Zero-point energy of S₃ with the exact kinetic energy

In S₃, let ρ₁ and ρ₂ be the vectors from the central S to the two outer S atoms, in units of 1.923 Å, and θ the angle between them. Put uᵢ = 1/|ρᵢ|, zᵢ = 1 − uᵢ and d = cos θ + 0.471. With the commonest isotopes and the centre of mass removed, in cm⁻¹,

H = −0.1426(∇₁² + ∇₂²) − (0.3776∇₁ + 0.3776∇₂)² + V₁ + V₂ + 0.1426(u₁² + u₂²)(145000d² − 42000d³) + W,
Vᵢ = 367000zᵢ² − 535000zᵢ³ + 30000000zᵢ⁶,
W = 67000z₁z₂ − 16000(z₁u₁d + z₂u₂d).

The potential was fitted to B3LYP/def2-TZVPP gradients near equilibrium, except for the sixth powers, which were added to keep each Vᵢ above most of its quadratic term. The rounded numbers define H. Bound the lowest of its levels E₀ ≤ E₁ ≤ … with zero angular momentum and no exchange symmetry imposed. All claims are about this model, not about experiment.

Bounds, including any figure marked "at least", are rounded outwards (lower ones down, upper ones up), and the coefficients of inequalities in the safe direction. Gaps and percentages come from the printed bounds.

Three steps lead to a solvable operator below H. The term with the sum of gradients is the central S atom's kinetic energy, which is nonnegative and is dropped. By Sturm's theorem Vᵢ ≥ 300000zᵢ². And completing squares, 67000z₁z₂ ≥ −33500(z₁² + z₂²) and −16000zᵢuᵢd ≥ −14500zᵢ² − 31000·0.1426uᵢ²d².

At zero angular momentum ψ depends only on the lengths ρᵢ and on c = cos θ, and on ρ₁ρ₂ψ each −∇ᵢ² acts as −∂²/∂ρᵢ² + uᵢ²L², with L² = −∂_c(1 − c²)∂_c. What is left therefore separates, since both bonds see the same angular operator L² + 114000d² − 42000d³. Its lowest levels λ are at least 296.84, 890.79 and 1482.99, as found in Legendre polynomials with the potential among high degrees replaced by its minimum.

Each bond is then a Kratzer problem k(−∂²/∂ρ² + λu²) + Dz², with levels D(1 − g/n²) for g = D/k and n = v + ½ + √(g + λ + ¼), v = 0, 1, …. For S–S, k = 0.1426 and D = 300000 − 33500 − 14500 = 252000, so g ≈ 1767180 and the lowest has n − √g ≈ 0.611738 and an energy of at least 231.76. Adding the two bonds' energies at the same λ, for quanta (v₁, v₂, angular), gives E₀ ≥ 463.52 from (0, 0, 0), E₁ ≥ 632.62 from (0, 0, 1), E₂ ≥ 801.1 from (0, 0, 2) and E₃ ≥ 841.71 from (0, 1, 0) (400 ms).

That bound on E₀ is 308 under the best upper bound below, or 40% of E₀. In the best trial state below (uncertified), the central atom's kinetic energy accounts for 178 of it, the lowered stretching curves for 57 and the cross terms for 49; the other 24 is gained by relaxing the state.

Temple's inequality needs a bound on E₁ above E₀ ≈ 771.1, and 632.62 is below it. Call the separable operator H₀. The levels of H₀ + t(H − H₀) rise with t, so a lower bound at one t holds at all larger t, and for H. If at some t a level's Ritz value is under the known bound on the next, Lehmann's method bounds that level and all lower ones from below. Starting from the separable state (0, 0, 3), with 520 functions (31 s):

t | known | Ritz value of the level beneath, at this t | new bounds
0.16 | E₅ ≥ 968.96 | 948.3 | E₄ ≥ 948.2, E₃ ≥ 929.6
0.2 | E₃ ≥ 929.6 | 919.9 | E₂ ≥ 919.8
0.66 | E₂ ≥ 919.8 | 911.0 | E₁ ≥ 910.9

Now take ρ₁^1135.3 exp(−1134ρ₁) ρ₂^1135.3 exp(−1134ρ₂) (1 − cos θ)^157(1 + cos θ)^57 times a polynomial in ρ₁, ρ₂ and cos θ. All integrals are rational multiples of its norm (4.2 s). The Ritz energy ε is an upper bound, and with E₁ ≥ 910.9 and the variance σ², Temple's lower bound is ε − σ²/(910.9 − ε), provided that the denominator is positive.

degree | functions | ε | σ² | Temple's bound | gap/E₀
0 | 1 | 797 | 23440 | 591 | 27%
2 | 10 | 773 | 2926 | 751 | 2.9%
4 | 35 | 771.3 | 292.2 | 769.1 | 0.29%
6 | 84 | 771.14 | 22.41 | 770.97 | 0.022%
8 | 165 | 771.131 | 1.464 | 771.119 | 0.0016%
10 | 286 | 771.12988 | 0.08855 | 771.12924 | 8.3×10⁻⁵%

So 771.12924 ≤ E₀ ≤ 771.12988 for S₃. The harmonic frequencies of this H are 685.58, 596.30 and 264.96, and half their sum, 773.42, is too high by at least 2.2. The best state has ⟨zᵢ⟩ = 0.00186 and ⟨d⟩ = 0.00078, uncertified.

Gaps and ratios use the printed bounds unless stated. Intermediate decimals and uncertified values are each rounded from full precision, but the half sum and the gain from relaxing use the printed ones. The final lower bound is the row of degree 10.